A contact force in a linear-plus-quartic potential

(a) A particle on the line has H = −d²/dx² − 2δ(x) + V with V = x⁴/2 + 9|x| (ħ²/2m = 1). Enclose its lowest energy E₀.
(b) As in (a), with V = x⁴ + 9|x|.
(c) As in (a), with V = 9x⁴ + 9|x|.

Bounds are rounded outwards (lower ones down, upper ones up). Gaps and percentages come from the rounded numbers as printed.

(a) The ground state is even, so work on x > 0. The energy is ∫(ψ′² + Vψ²) − ψ(0)². Completing the square with any W gives ∫((ψ′ + Wψ)² + Uψ²), with U = V + W′ − W², plus a boundary term. The boundary term is (W(0) − 1)ψ(0)², so W(0) = 1 gives E₀ ≥ inf U.

For W = 1, U = x⁴/2 + 9x − 1, and
  U + 1 = x⁴/2 + 9x ≥ 0
so E₀ ≥ −1.

With W = 1 + ax, inf U is largest near a = 2.07. For W = 1 + 2x, U = x⁴/2 + 9x + 2 − (4x² + 4x + 1), and
  U − 1 = x⁴/2 − 4x² + 5x = x(x − 2)²(x/2 + 1) + x(x − 1)² ≥ 0
so E₀ ≥ 1.

With W = 1 + ax + bx², inf U is largest near a = 2.69 and b = −0.707. For W = 1 + 8x/3 − 2x²/3, U = x⁴/2 + 9x + 8/3 − 4x/3 − (4x⁴/9 − 32x³/9 + 52x²/9 + 16x/3 + 1), and
  U − 5/3 = x⁴/18 + 32x³/9 − 52x²/9 + 7x/3 = x(x − 2/3)²(x/18 + 341/513) + (169/57)x(x − 97/117)² ≥ 0
so E₀ ≥ 5/3 > 1.666.

Upper bound. In this form of the energy a trial state needs no condition at 0. Take ψ = (1 + 8x/3)φ with φ = e^(−10x/3), so that ψ′/φ = −80x/9 − 2/3. Averaging over the normalized φ², ⟨xⁿ⁺¹⟩/⟨xⁿ⟩ = 3(n + 1)/20, so ⟨x⟩ = 3/20, ⟨x²⟩ = 9/200, ⟨x³⟩ = 81/4000, ⟨x⁴⟩ = 243/20000, ⟨x⁵⟩ = 729/80000 and ⟨x⁶⟩ = 6561/800000. Then
  norm = ⟨64x²/9 + 16x/3 + 1⟩ = 8/25 + 4/5 + 1 = 53/25
  kinetic = ⟨6400x²/81 + 320x/27 + 4/9⟩ = 32/9 + 16/9 + 4/9 = 52/9
  potential = ⟨32x⁶/9 + 8x⁵/3 + x⁴/2 + 64x³ + 48x² + 9x⟩ = 729/25000 + 243/10000 + 243/40000 + 162/125 + 54/25 + 27/20 = 973107/200000
Also ψ(0)²/∫φ² = 20/3, so E₀ ≤ (52/9 + 973107/200000 − 20/3)/(53/25) < 1.876.

So 1.666 ≤ E₀ ≤ 1.876, a gap of 7.4% of the height above the sum of min V and the bare contact level (2.85). Numerically (uncertified) E₀ ≈ 1.8523. On the same scale the lower bounds −1.000, 1.000 and 1.666 miss it by 100%, 30% and 6.5%, and the upper by 0.83%.

(b) The boundary term is (W(0) − 1)ψ(0)², so W(0) = 1 gives E₀ ≥ inf U.

For W = 1, U = x⁴ + 9x − 1, and
  U + 1 = x⁴ + 9x ≥ 0
so E₀ ≥ −1.

With W = 1 + ax, inf U is largest near a = 2.26. For W = 1 + 9x/4, U = x⁴ + 9x + 9/4 − (81x²/16 + 9x/2 + 1), and
  U − 5/4 = x⁴ − 81x²/16 + 9x/2 = x²(x − 3/2)² + 3x(x − 39/32)² + 45x/1024 ≥ 0
so E₀ ≥ 5/4 = 1.25.

Upper bound. Take ψ = (1 + 3x)φ with φ = e^(−7x/2), so that ψ′/φ = −21x/2 − 1/2. Averaging over the normalized φ², ⟨xⁿ⁺¹⟩/⟨xⁿ⟩ = (n + 1)/7, so ⟨x⟩ = 1/7, ⟨x²⟩ = 2/49, ⟨x³⟩ = 6/343, ⟨x⁴⟩ = 24/2401, ⟨x⁵⟩ = 120/16807 and ⟨x⁶⟩ = 720/117649. Then
  norm = ⟨9x² + 6x + 1⟩ = 18/49 + 6/7 + 1 = 109/49
  kinetic = ⟨441x²/4 + 21x/2 + 1/4⟩ = 9/2 + 3/2 + 1/4 = 25/4
  potential = ⟨9x⁶ + 6x⁵ + x⁴ + 81x³ + 54x² + 9x⟩ = 6480/117649 + 720/16807 + 24/2401 + 486/343 + 108/49 + 9/7 = 589965/117649
Also ψ(0)²/∫φ² = 7, so E₀ ≤ (25/4 + 589965/117649 − 7)/(109/49) < 1.92.

So 1.25 ≤ E₀ ≤ 1.92, a gap of 23% of the height above the sum of min V and the bare contact level (2.88). Numerically (uncertified) E₀ ≈ 1.875. On the same scale the lower bounds −1.00 and 1.25 miss it by 100% and 22%, and the upper by 1.6%.

(c) The boundary term is (W(0) − 1)ψ(0)², so W(0) = 1 gives E₀ ≥ inf U.

For W = 1, U = 9x⁴ + 9x − 1, and
  U + 1 = 9x⁴ + 9x ≥ 0
so E₀ ≥ −1.

With W = 1 + ax, inf U is largest near a = 2.91. For W = 1 + 29x/10, U = 9x⁴ + 9x + 29/10 − (841x²/100 + 29x/5 + 1), and
  U − 19/10 = 9x⁴ − 841x²/100 + 16x/5 = 9x²(x − 1/2)² + 9x(x − 533/900)² + 3911x/90000 ≥ 0
so E₀ ≥ 19/10 = 1.9.

Upper bound. Take ψ = (1 + 11x/3)φ with φ = e^(−4x), so that ψ′/φ = −44x/3 − 1/3. Averaging over the normalized φ², ⟨xⁿ⁺¹⟩/⟨xⁿ⟩ = (n + 1)/8, so ⟨x⟩ = 1/8, ⟨x²⟩ = 1/32, ⟨x³⟩ = 3/256, ⟨x⁴⟩ = 3/512, ⟨x⁵⟩ = 15/4096 and ⟨x⁶⟩ = 45/16384. Then
  norm = ⟨121x²/9 + 22x/3 + 1⟩ = 121/288 + 11/12 + 1 = 673/288
  kinetic = ⟨1936x²/9 + 88x/9 + 1/9⟩ = 121/18 + 11/9 + 1/9 = 145/18
  potential = ⟨121x⁶ + 66x⁵ + 9x⁴ + 121x³ + 66x² + 9x⟩ = 5445/16384 + 495/2048 + 27/512 + 363/256 + 33/16 + 9/8 = 85725/16384
Also ψ(0)²/∫φ² = 8, so E₀ ≤ (145/18 + 85725/16384 − 8)/(673/288) < 2.263.

Take ψ = (1 + 4x + 8x²)φ with φ = e^(−5x), so that ψ′/φ = −40x² − 4x − 1. Averaging over the normalized φ², ⟨xⁿ⁺¹⟩/⟨xⁿ⟩ = (n + 1)/10, so ⟨x⟩ = 1/10, ⟨x²⟩ = 1/50, ⟨x³⟩ = 3/500, ⟨x⁴⟩ = 3/1250, ⟨x⁵⟩ = 3/2500, ⟨x⁶⟩ = 9/12500, ⟨x⁷⟩ = 63/125000 and ⟨x⁸⟩ = 63/156250. Then
  norm = ⟨64x⁴ + 64x³ + 32x² + 8x + 1⟩ = 96/625 + 48/125 + 16/25 + 4/5 + 1 = 1861/625
  kinetic = ⟨1600x⁴ + 320x³ + 96x² + 8x + 1⟩ = 96/25 + 48/25 + 48/25 + 4/5 + 1 = 237/25
  potential = ⟨576x⁸ + 576x⁷ + 288x⁶ + 648x⁵ + 585x⁴ + 288x³ + 72x² + 9x⟩ = 18144/78125 + 4536/15625 + 648/3125 + 486/625 + 351/250 + 216/125 + 36/25 + 9/10 = 545274/78125
Also ψ(0)²/∫φ² = 10, so E₀ ≤ (237/25 + 545274/78125 − 10)/(1861/625) < 2.170.

So 1.900 ≤ E₀ ≤ 2.170, a gap of 8.6% of the height above the sum of min V and the bare contact level (3.14). Numerically (uncertified) E₀ ≈ 2.1405. On the same scale the lower bounds −1.000 and 1.900 miss it by 100% and 7.7%, and the upper bounds 2.263 and 2.170 by 3.9% and 0.94%.